Keeping one direction of a positive remainder for a well between two plateaus

(a) A particle on the line has H = −d²/dx² + V with V = 8 tanh⁴x − tanh³x (ħ²/2m = 1). E₀ is its lowest energy. Compare V with a solvable potential, then improve that bound by the Cauchy–Schwarz inequality.
(b) As in (a), with V = 12 tanh⁴x − tanh³x.
(c) As in (a), with V = 60 tanh⁴x − tanh³x.

Bounds are rounded outwards (lower ones down, upper ones up). Percentages come from the rounded numbers as printed.

(a) Put t = tanh x ∈ (−1, 1), so that t′ = 1 − t² and V = 8t⁴ − t³, which tends to 9 on the left and 7 on the right.

With the Rosen–Morse potential V₀ = 6t², H₀ has levels eₙ = 6 − (2 − n)² while 2 − n > 0, and a continuum from 6. It has φ = sech²x at energy e₀ = 2 and a gap Δ = 3 above it. The remainder P = V − V₀ + 7/5 is nonnegative,
  V − V₀ + 7/5 = 8t⁴ − t³ − 6t² + 7/5 = 8(t² − t/16 − 2/5)² + (1/3)(t − 3/5)² + 17t²/480 ≥ 0
and dropping it gives E₀ ≥ 2 − 7/5 = 3/5.

Keep instead P ≥ |Pφ⟩⟨Pφ|/⟨P⟩ and H₀ ≥ e₀ + Δ(1 − |φ⟩⟨φ|). Their sum exceeds e₀ by at least the lower eigenvalue δ of a 2 × 2 matrix on the span of φ and Pφ, with trace Δ + ⟨P²⟩/⟨P⟩ and determinant Δ⟨P⟩. Averaging over the normalized φ², (n + 4)⟨tⁿ⁺¹⟩ = n⟨tⁿ⁻¹⟩, so ⟨t²⟩ = 1/5, ⟨t³⟩ = 0, ⟨t⁴⟩ = 3/35, ⟨t⁵⟩ = 0, ⟨t⁶⟩ = 1/21, ⟨t⁷⟩ = 0 and ⟨t⁸⟩ = 1/33. Then
  ⟨P⟩ = ⟨8t⁴ − t³ − 6t² + 7/5⟩ = 24/35 − 6/5 + 7/5 = 31/35
  ⟨P²⟩ = ⟨64t⁸ − 16t⁷ − 95t⁶ + 12t⁵ + 292t⁴/5 − 14t³/5 − 84t²/5 + 49/25⟩ = 64/33 − 95/21 + 876/175 − 84/25 + 49/25 = 1966/1925
  trace = 3 + (1966/1925)/(31/35) = 7081/1705 and determinant = 93/35
so E₀ ≥ 3/5 + δ = 3/5 + 7081/3410 − √((7081/3410)² − 93/35) > 1.390. From above, φ itself gives E₀ ≤ 3/5 + 31/35 = 52/35 < 1.486.

So 1.390 ≤ E₀ ≤ 1.486, a gap of 6.6% of the zero-point energy (1.46). Numerically (uncertified) E₀ ≈ 1.4588. On the same scale the lower bounds 0.600 and 1.390 miss it by 59% and 4.7%, and the upper by 1.9%. The projection recovers 92% of what dropping P lost.

(b) Put t = tanh x ∈ (−1, 1), so that t′ = 1 − t² and V = 12t⁴ − t³, which tends to 13 on the left and 11 on the right.

With the Rosen–Morse potential V₀ = 35t²/4, H₀ has levels eₙ = 35/4 − (5/2 − n)² while 5/2 − n > 0, and a continuum from 35/4. It has φ = (sech x)^(5/2) at energy e₀ = 5/2 and a gap Δ = 4 above it. The remainder P = V − V₀ + 15/8 is nonnegative,
  V − V₀ + 15/8 = 12t⁴ − t³ − 35t²/4 + 15/8 = 12(t² − t/24 − 3/8)² + (3/16)(t − 1)² + t²/24 ≥ 0
and dropping it gives E₀ ≥ 5/2 − 15/8 = 5/8.

Averaging over the normalized φ², (n + 5)⟨tⁿ⁺¹⟩ = n⟨tⁿ⁻¹⟩, so ⟨t²⟩ = 1/6, ⟨t³⟩ = 0, ⟨t⁴⟩ = 1/16, ⟨t⁵⟩ = 0, ⟨t⁶⟩ = 1/32, ⟨t⁷⟩ = 0 and ⟨t⁸⟩ = 7/384. Then
  ⟨P⟩ = ⟨12t⁴ − t³ − 35t²/4 + 15/8⟩ = 3/4 − 35/24 + 15/8 = 7/6
  ⟨P²⟩ = ⟨144t⁸ − 24t⁷ − 209t⁶ + 35t⁵/2 + 1945t⁴/16 − 15t³/4 − 525t²/16 + 225/64⟩ = 21/8 − 209/32 + 1945/256 − 175/32 + 225/64 = 445/256
  trace = 4 + (445/256)/(7/6) = 4919/896 and determinant = 14/3
so E₀ ≥ 5/8 + δ = 5/8 + 4919/1792 − √((4919/1792)² − 14/3) > 1.676. From above, φ itself gives E₀ ≤ 5/8 + 7/6 = 43/24 < 1.792.

So 1.676 ≤ E₀ ≤ 1.792, a gap of 6.6% of the zero-point energy (1.76). Numerically (uncertified) E₀ ≈ 1.7635. On the same scale the lower bounds 0.625 and 1.676 miss it by 65% and 5.0%, and the upper by 1.6%. The projection recovers 92% of what dropping P lost.

(c) Put t = tanh x ∈ (−1, 1), so that t′ = 1 − t² and V = 60t⁴ − t³, which tends to 61 on the left and 59 on the right.

With the Rosen–Morse potential V₀ = 30t², H₀ has levels eₙ = 30 − (5 − n)² while 5 − n > 0, and a continuum from 30. It has φ = sech⁵x at energy e₀ = 5 and a gap Δ = 9 above it. The remainder P = V − V₀ + 4 is nonnegative,
  V − V₀ + 4 = 60t⁴ − t³ − 30t² + 4 = (t + 1/2)²[60(t − 61/120)² + 29/240] + (3/8)(t − 1/2)² ≥ 0
and dropping it gives E₀ ≥ 5 − 4 = 1.

Averaging over the normalized φ², (n + 10)⟨tⁿ⁺¹⟩ = n⟨tⁿ⁻¹⟩, so ⟨t²⟩ = 1/11, ⟨t³⟩ = 0, ⟨t⁴⟩ = 3/143, ⟨t⁵⟩ = 0, ⟨t⁶⟩ = 1/143, ⟨t⁷⟩ = 0 and ⟨t⁸⟩ = 7/2431. Then
  ⟨P⟩ = ⟨60t⁴ − t³ − 30t² + 4⟩ = 180/143 − 30/11 + 4 = 362/143
  ⟨P²⟩ = ⟨3600t⁸ − 120t⁷ − 3599t⁶ + 60t⁵ + 1380t⁴ − 8t³ − 240t² + 16⟩ = 25200/2431 − 3599/143 + 4140/143 − 240/11 + 16 = 20253/2431
  trace = 9 + (20253/2431)/(362/143) = 75639/6154 and determinant = 3258/143
so E₀ ≥ 1 + δ = 1 + 75639/12308 − √((75639/12308)² − 3258/143) > 3.274. From above, φ itself gives E₀ ≤ 1 + 362/143 = 505/143 < 3.532.

So 3.274 ≤ E₀ ≤ 3.532, a gap of 7.4% of the zero-point energy. Numerically (uncertified) E₀ ≈ 3.4713. On the same scale the lower bounds 1.000 and 3.274 miss it by 71% and 5.7%, and the upper by 1.7%. The projection recovers 92% of what dropping P lost.